Gap of a frustration-free condensate with 3 modes

N bosons with annihilators a, b, c have the Hamiltonian H/N, where H = B₁†B₁ + B₂†B₂ + B₃†B₃ + B₄†B₄ and
B₁ = a² − c²
B₂ = ac − 2bc
B₃ = 2b² − bc
B₄ = 4b² − c²
Bound the least nonzero level Δ as N → ∞.

All bounds are rounded outwards (lower ones down, upper ones up). The percentage width comes from the printed bounds.

H is a sum of positive terms hᵢⱼ, one for each pair of particles. On monomials in the creation operators it acts by differentiation, and is an integer matrix. Two particles: H = [[2,0,0,0,−2], [0,1,0,−2,0], [0,0,40,−2,−8], [0,−2,−4,5,0], [−2,0,−8,0,4]] on a²,ac,b²,bc,c²; and H = 0 on any other pair. So a pair term has norm at most 41.911.

Upper bounds. A condensate φ on which every B vanishes has zero energy. Move one boson to an eigenvector of the weighted sum of ∇B∇Bᵀ/|φ|². That state is an eigenstate of H/N up to an error of order 1/√N, so each nonzero eigenvalue x is at least Δ. For example, by amplitudes a:b:c,
2:1:2 has [[20,−8,−16], [−8,84,−34], [−16,−34,33]]/9, x(x − 4)(9x − 101) = 0, so Δ ≤ 4.

Lower bounds. H² sums products of pair terms that coincide (≥ 0), share one particle (T) or are disjoint (R ≥ 0). If T + tR ≥ κH for n particles and some fixed t, averaging over the n-subsets of N particles gives T + tR(n − 3)/(N − 3) ≥ κH(N − 2)/(n − 2). For large N the left side is at most H², so Δ ≥ κ/(n − 2). For n = 3, κ is the least generalized eigenvalue away from the zero mode. On the class of connected states on which H acts:
a³,a²b,a²c,ab²,abc,ac²,b³,b²c,bc²,c³: H = [[6,0,0,0,0,−2,0,0,0,0], [0,2,0,0,0,0,0,0,−2,0], [0,0,4,0,−2,0,0,0,0,−6], [0,0,0,40,−2,−8,0,0,0,0], [0,0,−4,−4,6,0,0,−4,0,0], [−6,0,0,−8,0,6,0,0,−4,0], [0,0,0,0,0,0,120,−4,−8,0], [0,0,0,0,−2,0,−12,50,−4,−24], [0,−2,0,0,0,−4,−24,−4,14,0], [0,0,−2,0,0,0,0,−8,0,12]], T = [[24,0,0,0,0,−12,0,0,8,0], [0,0,0,0,0,8,0,8,−20,0], [0,0,18,0,−8,0,0,40,0,−60], [0,0,0,0,−2,−16,0,8,32,0], [0,0,−16,−4,18,0,24,−200,16,120], [−36,8,0,−16,0,34,96,8,−56,0], [0,0,0,0,4,32,9624,−468,−704,96], [0,8,40,8,−100,8,−1404,1018,−12,−432], [24,−20,0,32,8,−56,−2112,−12,266,0], [0,0,−20,0,20,0,96,−144,0,96]], κ = −2.746
That proves nothing.

Lower bounds on Δ as n grows. Knabe's version uses only the n-particle gap ε and the pair term's norm, and the other columns are κ/(n − 2):
n | largest matrix | gap ε of H ≥ | Knabe (ε − 41.911)/(n − 2) | t = 0 | t = 1 | t = 100 | seconds
3 | 10 | 0.8201 | none | fails (≈ −2.7) | fails (≈ −2.7) | fails (≈ −2.7) | 0.01
4 | 15 | 1.66 | none | fails (≈ −1.2) | 0.0890 | 1.82 | 0.02
5 | 21 | 2.774 | none | fails (≈ −0.56) | 0.767 | 3.9966 | 0.02
7 | 36 | 5.833 | none | 0.418 | 1.08 | 3.9987 | 0.03
10 | 66 | 12.5 | none | 0.528 | 1.51 | 3.99931 | 0.04
15 | 136 | 29.18 | none | 0.543 | 2.21 | 3.99961 | 0.09
25 | 351 | 83.41 | 1.80 | 0.550 | 3.61 | 3.99975 | 0.7

So 3.99975 ≤ Δ ≤ 4, a width of 0.0063% of the upper bound. A worst state (uncertified) at n = 25, t = 100 has mean composition 45:11:44%, against 44:11:44% (100% in all before rounding) for the best condensate above.